Three bosons in a triple well, in one dimension

Three bosons (ħ = m = 1) move in the continuum on the whole line, in the potential v(x) = −4 exp(−(x + 3)²/0.5625) − 4 exp(−x²/0.5625) − 4.5 exp(−(x − 3)²/0.5625). They have the Rydberg-dressed repulsion w(r) = 2/[1 + (r/2)⁶]. E is the lowest level, and E′ the second level.

Bounds, including those on v and orbital energies, are rounded outwards (lower ones down, upper ones up). Gaps come from the printed numbers.

Cutting the line at ±10 with Neumann conditions can only lower E, and v ≥ −0.001 outside. With one, two or three particles out there, their repulsion dropped and the rest bounded as below, the energy is at least −5.284 − 0.001 = −5.285, −2.836 − 2 × 0.001 = −2.838 or −3 × 0.001 = −0.003. So a lower bound for |x| < 10 holds on the whole line, up to −5.285.

Inside the cuts, orbitals 1 to 5 have energies of at least −2.836, −2.469, −2.430, −0.458, −0.269. Dropping w gives E ≥ −3 × 2.836 = −8.508.

A preliminary trial state gives E ≤ −7.18. Bazley's inequality w ≥ P[P(w + c)⁻¹P]⁻¹P − c holds for any projection P and shift c > 0. If P keeps the orbital products with energy under the cutoff −7.18 + 3c, all others stay at or above −7.18, and a finite matrix gives the bound. Projected singly, the pairs in the orbitals (1,1,1), even or odd under exchange, would trade means for harmonic means:
pair | number | ⟨w⟩ | 1/⟨1/(w + 0.5)⟩ − 0.5
(1,1) even | 3 | 1.971 | 1.949
First order is about −8.508 + 3 × 1.971 ≈ −2.595. The cutoff −5.68 keeps 14 states and gives −7.290. The best trial state's main configurations in the first eight orbitals have these uncertified weights.
orbitals | energy | in that matrix's lowest state | in the best trial state
(1,2,2) | −2.836 − 2 × 2.469 = −7.774 | 0.5032 | 0.5026
(1,3,3) | −2.836 − 2 × 2.430 = −7.696 | 0.4850 | 0.4714
(1,2,5) | −2.836 − 2.469 − 0.269 = −5.574 | left out | 0.0044
(1,1,2) | −2 × 2.836 − 2.469 = −8.141 | 0.0037 | 0.0037
(1,1,3) | −2 × 2.836 − 2.430 = −8.102 | 0.0024 | 0.0032
(2,2,4) | −2 × 2.469 − 0.458 = −5.396 | left out | 0.0020
(3,3,4) | −2 × 2.430 − 0.458 = −5.318 | left out | 0.0018
all others | – | 0.0057 | 0.0109

Rayleigh–Ritz with walls at ±10 gives upper bounds, and gaps are relative to w's effect, 1.32.
c | cutoff | Neumann states | lower | upper | gap | time
0.5 | −5.68 | 14 | −7.29 | −7.14 | 11% | 30 ms
1 | −4.18 | 62 | −7.208 | −7.180 | 2.1% | 30 ms
2 | −1.18 | 272 | −7.1928 | −7.1889 | 0.30% | 80 ms
3 | 1.82 | 796 | −7.19078 | −7.19011 | 0.051% | 0.27 s
With fewer states, Neumann cuts at ±4 give −7.556 inside and −6.348 outside, and walls there give −6.818. Neumann cuts at ±5 give −7.197 inside and −5.291 outside, and walls there give −7.184. Altogether −7.19078 ≤ E ≤ −7.19011.

The same method encloses the other states.
state | bound without w (inside the cuts) | main orbitals and weight | lower | upper | minus E
second level | −8.141 | (1,1,2), 55% | −6.13987 | −6.13972 | [1.05024, 1.05106]
third level | −8.102 | (1,2,3), 50% | −5.76182 | −5.76168 | [1.42829, 1.42910]

Other repulsions give:
w | E | E′ − E
0.2/[1 + (r/2)⁶] | [−7.93516, −7.93514] | [0.01615, 0.01619]
0.5/[1 + (r/2)⁶] | [−7.63889, −7.63885] | [0.05767, 0.05807]
1/[1 + (r/2)⁶] | [−7.4546, −7.4532] | [0.32462, 0.32623]
3/[1 + (r/2)⁶] | [−6.9504, −6.9443] | [1.6543, 1.8004]